Boundary terms in a cluster bound for the two-orbital Kanamori model on the honeycomb lattice at n = 2

Spin-½ electrons move on an infinite two-dimensional lattice with sites A and B in each cell. Each site i also has a second orbital, labelled i′. Each cell's bonds, with the far end's cell offset in brackets, are A–B, B–A(1,0), B–A(0,1). Each site has three bonds.

  H = Σ_bonds [−t T_ij − t′ T_i′j′] + Σ_sites [(U/2) q_i² + (U₂/2) q_i′² + U′ q_i q_i′ − J_H(2 S_i·S_i′ + (1/2) q_i q_i′ − P_ii′)],

with T_ij = Σ_σ (c†_iσ c_jσ + h.c.), q_i = n_i − 1, S_i the spin at i and P_ij = c†_i↑ c†_i↓ c_j↓ c_j↑ + h.c. Here t = 1, t′ = 0.5, U = 6, U₂ = 6, U′ = 3 and J_H = 1.5. There are n = 2 electrons per site, or 4 per cell, and e is the ground-state energy per site.

Take the cluster A00 B00 A01, with sites numbered 1 to 3 in that order. Sites are named by position, so B10 is site B of cell (1,0). Which equalities between the means of equivalent operators raise its lower bound on e most, starting from equal weights?

Bounds are rounded outwards (lower ones down, upper ones up). Gaps and percentages come from the printed numbers.

Averaging a ground state over the lattice's symmetries keeps its energy and gives equivalent terms equal means. All sites are equivalent. So if a cluster operator h has the same total coefficient, for each type of term, as one cell of H, then 2e = ⟨h⟩, which is at least the lowest level λ of h over all sectors of particle number and Sᶻ. Particle–hole symmetry makes a chemical potential unnecessary. A cluster's means refer to the lowest state of h, or to a mixture if there are several. The cluster has the bonds 12 23. Equal weights give
  h = −1.5(T_12 + T_23) − 0.75(T_1′2′ + T_2′3′) + 2(q_1² + q_1′² + q_2² + q_2′² + q_3² + q_3′²) + 1.5(q_1 q_1′ + q_2 q_2′ + q_3 q_3′) − 2(S_1·S_1′ + S_2·S_2′ + S_3·S_3′) + (P_11′ + P_22′ + P_33′),
and e ≥ −2.0081. The largest sector has 400 states. Some of the means that should agree are (uncertified)
  q_1² 0.144, q_2² 0.249;
  q_1′² 0.063, q_2′² 0.117;
  S_1·S_1′ 0.191, S_2·S_2′ 0.143.

Upper bounds come from trial states. Uncorrelated sites, filled at random so as to minimize just the on-site terms, have energy −0.75. A Hartree–Fock state (local spins up to 0.49 per orbital, hardly any net spin) gives e ≤ −1.2337. Separate strips holding 13/15 of the bonds, in matrix-product states of bond dimension 120, give e ≤ −1.2087. A gap is the distance from a lower bound to −1.2337, relative to the energy −0.75 + 1.2337 = 0.4837 gained over the uncorrelated sites.

If operators F and G are equivalent in the lattice, a multiple of F − G may be added to h, and the best one forces ⟨F⟩ = ⟨G⟩. Below, operators are averaged over the permutations generated by (1 3). For the five types of operator whose means disagree most, among simple ones on up to three orbitals, imposing just the most violated relation gives
  q_2² − q_1², with mean 0.105: e ≥ −1.8770;
  q_2² T_1′2′ − q_1² T_1′2′, with mean 0.076: e ≥ −1.9696;
  S_1′·S_2 − S_1·S_2′, with mean 0.060: e ≥ −1.9957;
  q_2′² T_12 − q_1′² T_12, with mean 0.057: e ≥ −1.9676;
  q_2′² − q_1′², with mean 0.054: e ≥ −1.9466.
Each step below makes such trials and keeps the best, reoptimizing all coefficients. An arrow is a translation, and ~ another symmetry.
step | F | G | their sites | ⟨F⟩, ⟨G⟩ before | both after | lower bound | its rise as a share of the starting gap
1 | q_2² | q_1² | B00 ~ A00 | 0.249, 0.144 | 0.186 | −1.8770 | 17%
2 | S_1·S_1′ | S_2·S_2′ | A00 ~ B00 | 0.182, 0.144 | 0.168 | −1.8294 | 6.1%
3 | q_1′² S_1·S_2 | q_2′² S_1·S_2 | A00 B00 ~ B00 A00 | −0.019, −0.034 | −0.026 | −1.8006 | 3.7%
4 | q_1² S_1′·S_2 | q_2² S_1·S_2′ | A00 B00 ~ B00 A00 | −0.002, −0.018 | −0.007 | −1.7948 | 0.7%
5 | q_1² S_1′·S_2′ | q_2² S_1′·S_2′ | A00 B00 ~ B00 A00 | −0.069, −0.078 | −0.077 | −1.7913 | 0.5%
6 | q_2′² S_1·S_1′ | q_1′² S_2·S_2′ | B00 A00 ~ A00 B00 | 0.009, 0.003 | 0.007 | −1.7845 | 0.9%
7 | P_22′ | P_11′ | B00 ~ A00 | −0.006, −0.022 | −0.010 | −1.7790 | 0.7%
8 | q_2′² | q_1′² | B00 ~ A00 | 0.091, 0.074 | 0.082 | −1.7728 | 0.8%
9 | q_2 q_2′ | q_1 q_1′ | B00 ~ A00 | −0.010, −0.018 | −0.012 | −1.7702 | 0.3%
10 | q_2′² T_12 | q_1′² T_12 | B00 A00 ~ A00 B00 | 0.094, 0.090 | 0.093 | −1.7697 | 0.1%
11 | q_2² T_1′2′ | q_1² T_1′2′ | B00 A00 ~ A00 B00 | 0.150, 0.146 | 0.148 | −1.7695 | 0.03%

At step 2 the largest mismatch, 0.055 between q_2′² T_12 and q_1′² T_12, would have gained 0.0277, against 0.0476 for the one kept. Steps 3, 4, 5, 6, 10 and 11 bring in operators that h did not contain. Rounded to three decimals, the final certificate adds to h
  2.394(q_2² − q_1²) + 2.702(S_1·S_1′ − S_2·S_2′) + 1.776(q_1′² S_1·S_2 − q_2′² S_1·S_2) + 2.389(q_1² S_1′·S_2 − q_2² S_1·S_2′) + 1.603(q_1² S_1′·S_2′ − q_2² S_1′·S_2′) + 4.15(q_2′² S_1·S_1′ − q_1′² S_2·S_2′) + 1.207(P_22′ − P_11′) + 1.601(q_2′² − q_1′²) + 1.496(q_2 q_2′ − q_1 q_1′) + 0.436(q_2′² T_12 − q_1′² T_12) + 0.166(q_2² T_1′2′ − q_1² T_1′2′).
With 0, 1, 2, … electrons the lowest levels are about 16.50, 8.42, 2.00, −1.04, −3.06, −3.47, −3.539, −3.47, −3.06, −1.04, 2.00, 8.42, 16.50. The proved minimum gives e ≥ −3.5389/2 ≥ −1.7695.

Optimizing the weights of H's terms imposes 5 relations and gives −1.7838. Whole families (on any orbitals, primed or not), with X_ij = Σ_σ (c†_iσ c_jσ + h.c.)(n_i,−σ − ½), Y_ij = Σ_σ (c†_iσ c_jσ + h.c.)(n_i,−σ − n_j,−σ)², S_ij = ½ c†_i σ c_j + h.c. (σ being the Pauli matrices) and R_kij = c†_k↑ c†_k↓ (c_i↓ c_j↑ + c_j↓ c_i↑) + h.c., add to that:
family | more relations | lower bound | share of that gap closed
+ q_k² S_i·S_j | 6 | −1.7693 | 2.6%
+ S_i·S_j | 1 | −1.7808 | 0.5%
+ q_k² T_ij | 4 | −1.7831 | 0.1%
+ the families on up to two orbitals together | 9 | −1.7806 | 0.6%
+ the families on up to three orbitals together | 25 | −1.7689 | 2.7%
The single families' largest mismatches at the optimized weights are q_1² S_1′·S_2 −0.002 against q_2² S_1·S_2′ −0.017; S_1′·S_2 −0.190 against S_1·S_2′ −0.233; q_2² T_1′2′ 0.144 against q_1² T_1′2′ 0.139.
The families q_i² q_j², P_ij, T_ij, q_i q_j, X_ij, Y_ij, q_k T_ij, S_k·S_ij and R_kij, with 14 relations in all, gain next to nothing alone and have no row. The last row took 0.9 s from a warm start, and the eleven chosen relations reach 99.7% of its gain over their starting point.

The gap 0.5352 of the best bound splits among the terms of H by the difference of their uncertified means:
term | coefficient per site | mean in the bound | in the best trial state | part of the gap
q_i² | 3 | 0.1833 | 0.0937 | −0.269
q_i′² | 3 | 0.0798 | 0.0267 | −0.159
q_i q_i′ | 2.25 | −0.0119 | 0.0000 | 0.027
S_i·S_i′ | −3 | 0.1721 | 0.2193 | −0.142
P_ii′ | 1.5 | −0.0079 | 0.0000 | 0.012
T_ij | −1.5 | 0.9984 | 0.4920 | 0.760
T_i′j′ | −0.75 | 0.6740 | 0.2658 | 0.306

Result: −1.7689 ≤ e ≤ −1.2337, a gap of 111%. The lower bound comes from adding the families on up to three orbitals together, by a separate certificate that is not shown.